Proving the ground-state spin of a star with 6 arms as a site energy varies

The seven sites have one orbital each, and the six bonds are 1–2, 1–3, 1–4, 1–5, 1–6 and 1–7. The Hamiltonian is H = −t Σ hᵢⱼ + Σ εᵢnᵢ + U Σ nᵢ↑nᵢ↓, where hᵢⱼ = Σσ (c†ᵢσ cⱼσ + h.c.) hops along a bond. Here t = 1 and U = 6, so energies are in units of t. The site energy εᵢ is −3 on sites 3, 4, 5, 6 and 7, and 0 elsewhere.

Let H(λ) be this Hamiltonian with the energy of sites 3, 4 and 5 raised by λ. E(S) is the finite model's lowest energy with seven electrons and total spin S. Which spin is lowest at each point of 4 ≤ λ ≤ 6?

Lower bounds are rounded down, intervals where the spin is proved are rounded inwards, and those that contain a crossing outwards. Percentages come from the printed intervals.

Values on a grid prove nothing in between, but each E is a minimum of functions linear in λ, and so is concave. It therefore lies above the chord through any two lower bounds, between their points, and below the straight line ⟨H(λ)⟩ of any one trial state, whose slope is that state's occupation of the shifted sites. The lower bounds below come from verified Cholesky factorizations (the numbers of multiplets are 784 for S = 1/2 and 48 for S = 5/2; 1.2 s in all), and the lines from the lowest state at each point, rounded upwards.

λ | E(1/2) ≥ | line above E(1/2) | E(5/2) ≥ | line above E(5/2) | other spins ≥
4 | −4.9628 | −16.2797 + 2.8293λ | −5.2843 | −16.907 + 2.9057λ | −5.1183
5 | −2.2254 | −15.3316 + 2.6213λ | −2.4174 | −16.5264 + 2.8219λ | −2.3133
5.5 | −0.9532 | −14.4962 + 2.4624λ | −1.0207 | −16.2135 + 2.7624λ | −0.9985
5.6 | −0.7280 | −12.9737 + 2.1868λ | −0.7452 | −16.1376 + 2.7487λ | −0.7460
5.65 | −0.6497 | −8.9489 + 1.469λ | −0.6079 | −16.0979 + 2.7417λ | −0.6441
6 | −0.1569 | −8.2335 + 1.3462λ | 0.3424 | −15.7844 + 2.6879λ | 0.0077

The lines above E(5/2) from λ = 4 and 5 meet at λ ≈ 4.54177, at a height of −3.7100. The nearest rival chord, under the other spins, is at −3.5986 there and clears both ends too, so S = 5/2 on that whole interval. Between λ = 5.5 and 5.6, the chord under the other spins minus the line −16.2135 + 2.7624λ above E(5/2) goes from 0.0218 to −0.00194, which gives S = 5/2 from 5.5 up to 5.591. Between λ = 5.65 and 5.6, the chord under the other spins minus the line −8.9489 + 1.469λ above E(1/2) goes from 0.00495 to −0.0235, which gives S = 1/2 from 5.65 down to 5.642. The points were chosen one at a time, each near the middle of a long stretch that was still open. Using every interval's chords and the lines from its two ends, they decide this much:

point added | proved | share of the range left open
4 and 6 | S = 5/2 on (4, 4.48); S = 1/2 on (5.87, 6) | 70%
5 | S = 5/2 on (4, 5.2); S = 1/2 on (5.84, 6) | 32%
5.5 | S = 5/2 on (4, 5.52); S = 1/2 on (5.76, 6) | 12%
5.6 | S = 5/2 on (4, 5.59); S = 1/2 on (5.7, 6) | 5.5%
5.65 | S = 5/2 on (4, 5.594); S = 1/2 on (5.642, 6) | 2.4%

The sextet and the doublet cross somewhere in 5.594 ≤ λ ≤ 5.642. At λ = 5.6 their lines' slopes are 2.7487 and 2.1868, so raising λ favours the doublet.